Delsarte–Yudin bounds for 14 particles on the sphere S² with the attractive–repulsive power law r³ − 2r²

N = 14 classical particles lie on the unit sphere in ℝ³, and r is the chord between two. The energy E sums r³ − 2r² over all 91 pairs, and E₀ is its minimum. Particles may coincide.

Bounds are rounded outwards (lower ones down, upper ones up). Gaps and the slack on the trial come from the printed bounds, and shares of the slack are rounded so that they add up.

Write r³ − 2r² as f(t), with t = x·y = 1 − r²/2. The zonal polynomials of S² are P₁ = t, P₂ = (3t² − 1)/2, P₃ = (5t³ − 3t)/2, P₄ = (35t⁴ − 30t² + 3)/8, P₅ = (63t⁵ − 70t³ + 15t)/8, … By the addition theorem, each structure factor S_k = 1 + (1/7) Σ_pairs P_k(t) is a sum of squares. For h = Σ c_k P_k,
E = 98 c₀ − 7 h(1) + Σ_pairs (f − h) + 7 Σ_(k≥1) c_k S_k,
so E₀ ≥ 98 c₀ − 7 h(1) if h ≤ f and c₁, c₂, … ≥ 0. Numerically f = −0.800 − 0.114 P₁ + 0.762 P₂ + 0.0970 P₃ + 0.0288 P₄ + 0.0117 P₅ + 0.00570 P₆ + … The negative P₁ term rules out h = f.

Linear programs find h, and interval arithmetic proves h ≤ f. The dual optimum (uncertified) gives a particle w partners at each contact point t, and its first negative S_k shows the least degree worth trying next.
degree | t (w) with w ≥ 0.01 | f(t) | lower bound | next S_k ≤ −0.002 (k ≤ 30) | seconds
1 | 0.111 (13) | −1.185 | −107.9 | S₂ = −5.3 | 0.03
2 | 0.531 (13) | −0.968 | −88.04 | S₃ = −4.5 | 0.06
3 | 0.007 (6), 0.725 (7) | −1.173, −0.692 | −83.27 | S₅ = −1.7 | 0.04
5 | 0.111 (7.2), 0.784 (5.8) | −1.185, −0.58 | −83.19 | S₆ = −2.8 | 0.05
7 | −0.045 (4.8), 0.53 (5.3), 0.862 (2.9) | −1.159, −0.969, −0.407 | −83.01 | S₉ = −1.2 | 0.05
9 | −0.012 (5.3), 0.607 (5.9), 0.916 (1.8) | −1.169, −0.875, −0.267 | −83.00 | S₁₀ = −2.3 | 0.07
12 | −0.059 (4.5), 0.42 (3.3), 0.696 (3.7), 0.908 (1.6) | −1.154, −1.071, −0.742, −0.289 | −83.00 | S₁₃ = −0.63 | 0.07
16 | −0.069 (4.3), 0.356 (2.5), 0.628 (3.5), 0.79 (1.2), 0.906 (1.4) | −1.15, −1.114, −0.846, −0.568, −0.294 | −83.00 | S₁₈ = −0.067 | 0.09
30 | −0.07 (4.3), 0.35 (2.5), 0.612 (2.9), 0.712 (1.3), 0.82 (0.59), 0.904 (1.5) | −1.149, −1.118, −0.868, −0.715, −0.504, −0.3 | −83.00 | – | 0.1

The best of 300 descents has, numerically, the point group C2v and 5 kinds of site (4 + 4 + 2 + 2 + 2), with t from −0.636 to 0.854. Its S_k start 4.6, 0.060, 0.40, 0.042, 0.36, 0.48. Its verified energy gives −83.00 ≤ E₀ ≤ −81.41. Random positions average −72.80, so the correlation energy (the amount that the upper bound saves) is 8.61. Relative to the correlation energy, the gap is 308% at degree 1, 77% at 2, 22% at 3, 21% at 5, 19% at 7, 18% at 9, 18% at 12, 18% at 16 and 18% at 30.

A short certificate is exactly
h = −0.853 + 0.64 P₂ + 0.16 P₃ + 0.01 P₅,
with h ≤ f proved on 11 subintervals. It has h(1) = −0.043 against f(1) = 0, so E₀ ≥ −83.30. Its slack on the trial is 1.89. From unrounded values, the S_k supply 39.2% of that, including S₂ (14.2%) and S₃ (23.7%). The table shares out the rest, assigning the trial's pairs to the nearest local minimum of f − h.
t | P₂, P₃, P₅ | f | h | pairs | share of slack
0.145 | −0.468, −0.21, 0.246 | −1.184 | −1.184 | 47 | 54.3%
0.704 | 0.243, −0.184, −0.371 | −0.729 | −0.730 | 44 | 6.5%

The same h gives E₀ ≥ −0.4265N² + 0.0215N for every N.
N | lower | upper
12 | −61.16 | −59.80
13 | −71.80 | −70.19
14 | −83.30 | −81.41
15 | −95.64 | −93.47
16 | −108.84 | −106.36